Exact dimer ground states of a spin-(½, ½, 1, 1) chain with two dimers per cell

Each cell n ∈ ℤ has spins aₙ, bₙ, cₙ and dₙ of lengths ½, ½, 1 and 1 (ħ = 1), in that order. With Tₙ = aₙ + bₙ and Uₙ = cₙ + dₙ,

H = D + λV, D = Σₙ [0.5 Tₙ² + 0.5 Uₙ²], V = Σₙ [dₙ·Uₙ₊₁ + aₙ·Uₙ + bₙ₊₁·Uₙ].

Singlets on these dimers have energy 0. Bracket the range −λ₋ ≤ λ ≤ λ₊ in which no state is lower.

Bounds are rounded outwards (lower ones down, upper ones up), but values after ≈ are rounded to the nearest. Percentages come from the printed bounds.

If C is a spin, or a sum of spins, outside a dimer of total spin T, and has length at most ℓ, then −r T²/2 ≤ C·T ≤ ℓ T²/2, with r = 1 for ℓ = ½ and ℓ + 1 otherwise, the triplet being the worst case. H ≥ 0 as long as each dimer's term in D pays for its terms in λV.

For λ > 0, the terms of V, grouped by dimer, obey (dₙ₋₁ + aₙ + bₙ₊₁)·Uₙ ≥ −3 Uₙ²/2, so λ₊ ≥ 1/3. H is also the sum of the translates of

0.5 T₂² + (1/6) U₁² + (1/3) U₂² + λ[d₁·U₂ + a₂·U₂ + b₂·U₁],

which on c₁…d₂ first turns negative at |λ| = 0.4880 for total spin 0, 0.4392 for 1, 0.6156 for 2 and 1.1883 for 3 (and no sooner for any other), so λ₊ ≥ 0.439.

Any state with ⟨λV⟩ < 0 wins once |λ| > ⟨D⟩/|⟨V⟩|. Trial states that gained little or nothing are left out. As a product state that repeats every two cells, couple d₁ + a₂ (spin 3/2) with c₂ to total spin ½, pointing down, so that ⟨d₁·c₂⟩ = −5/3, ⟨a₂·c₂⟩ = −5/6, ⟨dᶻ₁⟩ = −5/9, ⟨aᶻ₂⟩ = −5/18 and ⟨cᶻ₂⟩ = 1/3; likewise d₂ + b₄ with c₃, pointing up; point a₁ up and b₁ down. Per cell this has ⟨D⟩ = 449/162 and ⟨V⟩ = −92/27, so λ₊ ≤ 449/552 ≈ 0.8134. The best state of a finite run, with singlets elsewhere, gives λ₊ ≤ 0.7766 on c₁…d₂ (total spin 1), 0.6821 on c₁…b₃ (1) and 0.6575 on a₁…b₃ (1). Matrix-product states of bond dimension χ give λ₊ ≤ 1.1548/2.1347 ≤ 0.541 (χ = 8), 0.9387/1.8177 ≤ 0.5165 (χ = 16) and 0.9410/1.8246 ≤ 0.5158 (χ = 32). Sharing each term among its copies in a cluster, equally or optimally, gives these lower bounds on λ₊:

best cluster tried of each length | equal shares | optimized | short of 0.5158 by | time
c₁…d₂ | 0.417 | 0.439 | 15% | 0.03 s
b₁…d₂ | 0.417 | 0.439 | 15% | 0.05 s
a₁…d₂ | 0.430 | 0.444 | 14% | 0.1 s
d₁…d₃ | 0.365 | 0.486 | 5.8% | 1 s
d₁…a₄ | 0.365 | 0.486 | 5.8% | 7 s

So 0.486 ≤ λ₊ ≤ 0.5158. The lower bound comes from the row d₁…d₃, and the upper from the state with χ = 32, by separate certificates that are not printed.

For λ < 0, the terms of −V, grouped by dimer, obey −(dₙ₋₁ + aₙ + bₙ₊₁)·Uₙ ≥ −2 Uₙ²/2, so λ₋ ≥ 1/2. H is also the sum of the translates of

0.5 T₂² + (1/12) U₁² + (5/12) U₂² + λ[d₁·U₂ + a₂·U₂ + b₂·U₁],

which on c₁…d₂ first turns negative at |λ| = 0.70799 for total spin 1, 0.7639 for 2, 0.8335 for 3 and 0.9333 for 4 (and no sooner for any other), so λ₋ ≥ 0.707.

As a product state that repeats every cell, point a₁, b₁, c₁, d₁ up. Per cell this has ⟨D⟩ = 4 and ⟨V⟩ = 4, so λ₋ ≤ 1. Finite runs give λ₋ ≤ 0.8933 on c₁…b₃ (total spin 1) and 0.8711 on a₁…b₃ (1). Matrix-product states give λ₋ ≤ 0.8648/1.0743 ≤ 0.805 (χ = 8), 0.63520/0.81277 ≤ 0.7816 (χ = 16) and 0.65550/0.84222 ≤ 0.7784 (χ = 32). The shares printed above for c₁…d₂ are rounded, so its optimized bound below is higher. Clusters give these lower bounds on λ₋:

best cluster tried of each length | equal shares | optimized | short of 0.7784 by | time
c₁…d₂ | 0.560 | 0.708 | 9.0% | 0.03 s
b₁…d₂ | 0.560 | 0.708 | 9.0% | 0.04 s
a₁…d₂ | 0.598 | 0.709 | 8.9% | 0.1 s
d₁…d₃ | 0.573 | 0.716 | 8.0% | 1 s
d₁…a₄ | 0.573 | 0.716 | 8.0% | 7 s

So 0.716 ≤ λ₋ ≤ 0.7784. The lower bound comes from the row d₁…d₃, and the upper from the state with χ = 32, by separate certificates that are not printed.